Four electrons on a ring with two barriers

Four electrons (ħ = m = 1) move in the continuum on a ring of circumference 6, with −3 ≤ x ≤ 3, in the potential v(x) = χ[−1.5, −0.5] + 0.2χ[0.5, 1.5], where χ is 1 on its interval and 0 elsewhere. They have the softened Coulomb repulsion w(r) = 1/√(r² + 0.0625) along the chord r = (6/π)|sin(πΔx/6)|. E is the lowest singlet without flux. What does a flux Φ of half a quantum do?

Bounds, including those on w and one-electron levels, are rounded outwards (lower ones down, upper ones up). Gaps come from the printed numbers.

The lowest one-electron levels are:
Φ | orbital | free wavenumber | energy to first order in v | certified at least
0 | 1 | 0 | 0 + 0.200 | 0.131
0 | 2, 3 | ±(1/3)π | 0.548 + 0.200 ± 0.126 | 0.624, 0.858
0 | 4, 5 | ±(2/3)π | 2.193 + 0.200 ± 0.063 | 2.321, 2.498
½ | 1, 2 | ±(1/6)π | 0.137 + 0.200 ± 0.146 | 0.185, 0.407
½ | 3, 4 | ±(1/2)π | 1.234 + 0.200 ± 0.127 | 1.300, 1.585
Dropping w gives E ≥ 2 × 0.131 + 2 × 0.624 = 1.510, and w ≥ w(6/π) ≥ 0.519 for each of six pairs raises that to 4.624.

A preliminary trial state gives E ≤ 7.16. Bazley's inequality w ≥ P[P(w + c)⁻¹P]⁻¹P − c holds for any projection P and shift c > 0. If P keeps the orbital products with energy under the cutoff 7.16 + 6c, all others stay at or above 7.16, and a finite matrix gives the bound. Projected singly, the pairs in the orbitals (1,1,2,2), even or odd under exchange, would trade means for harmonic means:
pair | number | ⟨w⟩ | 1/⟨1/(w + 0.5)⟩ − 0.5
(1,1) even | 1 | 1.256 | 0.944
(1,2) odd | 3 | 1.129 − 0.479 ≈ 0.650 | 0.622
(1,2) even | 1 | 1.129 + 0.479 ≈ 1.608 | 1.227
(2,2) even | 1 | 1.305 | 0.928
First order is about 1.510 + 1.256 + 3 × 0.650 + 1.608 + 1.305 ≈ 7.629. The cutoff 10.16 keeps 112 singlets and gives 7.035. The best trial state's main configurations in the first eight orbitals have these uncertified weights.
orbitals | energy | in that matrix's lowest state | in the best trial state
(1,1,2,2) | 2 × 0.131 + 2 × 0.624 = 1.510 | 0.8255 | 0.7967
(1,1,3,3) | 2 × 0.131 + 2 × 0.858 = 1.978 | 0.0422 | 0.0529
(1,2,3,4) | 0.131 + 0.624 + 0.858 + 2.321 = 3.934 | 0.0345 | 0.0393
(1,2,2,3) | 0.131 + 2 × 0.624 + 0.858 = 2.237 | 0.0332 | 0.0330
(2,2,3,3) | 2 × 0.624 + 2 × 0.858 = 2.964 | 0.0288 | 0.0293
(1,2,2,5) | 0.131 + 2 × 0.624 + 2.498 = 3.877 | 0.0053 | 0.0066
(1,1,2,4) | 2 × 0.131 + 0.624 + 2.321 = 3.207 | 0.0056 | 0.0059
all others | – | 0.0249 | 0.0363

Rayleigh–Ritz gives upper bounds, and gaps are relative to w's effect, 5.62.
c | cutoff | states | lower | upper | gap | time
0.5 | 10.16 | 112 | 7.03 | 7.16 | 2.3% | 50 ms
1.5 | 16.16 | 317 | 7.098 | 7.133 | 0.62% | 0.10 s
3 | 25.16 | 799 | 7.117 | 7.129 | 0.21% | 0.38 s
So 7.117 ≤ E ≤ 7.129. The trial state has ⟨Σw⟩ ≈ 5.24 and largest natural occupations 1.861, 1.809, 0.239, 0.072.

The same method encloses the other states.
state | bound without w | main orbitals and weight | lower | upper | minus E
lowest triplet at Φ = 0 | 1.744 | (1,1,2,3), 91% | 7.0526 | 7.0620 | [−0.0764, −0.0550]
lowest quintet at Φ = 0 | 3.934 | (1,2,3,4), 99% | 8.48165 | 8.48232 | [1.35265, 1.36532]
lowest singlet at Φ = ½ | 1.184 | (1,1,2,2), 88% | 6.707 | 6.719 | [−0.422, −0.398]
lowest triplet at Φ = ½ | 2.077 | (1,1,2,3), 88% | 7.4114 | 7.4214 | [0.2824, 0.3044]
lowest quintet at Φ = ½ | 3.477 | (1,2,3,4), 99% | 8.02866 | 8.02934 | [0.89966, 0.91234]
The flux lowers the ground state by between 0.3336 and 0.3550. The ground state is a triplet at Φ = 0 and a singlet at Φ = ½.

Other repulsions give:
w | ground state at Φ = 0 | at Φ = ½ | shift
0.1/√(r² + 0.0625) | singlet [2.11702, 2.11764] | singlet [1.77356, 1.77412] | [−0.34408, −0.34290]
0.25/√(r² + 0.0625) | singlet [3.0006, 3.0037] | singlet [2.6373, 2.6401] | [−0.3664, −0.3605]
0.5/√(r² + 0.0625) | singlet [4.4211, 4.4291] | singlet [4.0342, 4.0416] | [−0.3949, −0.3795]
1.5/√(r² + 0.0625) | triplet [9.518, 9.550] | singlet [9.247, 9.270] | [−0.303, −0.248]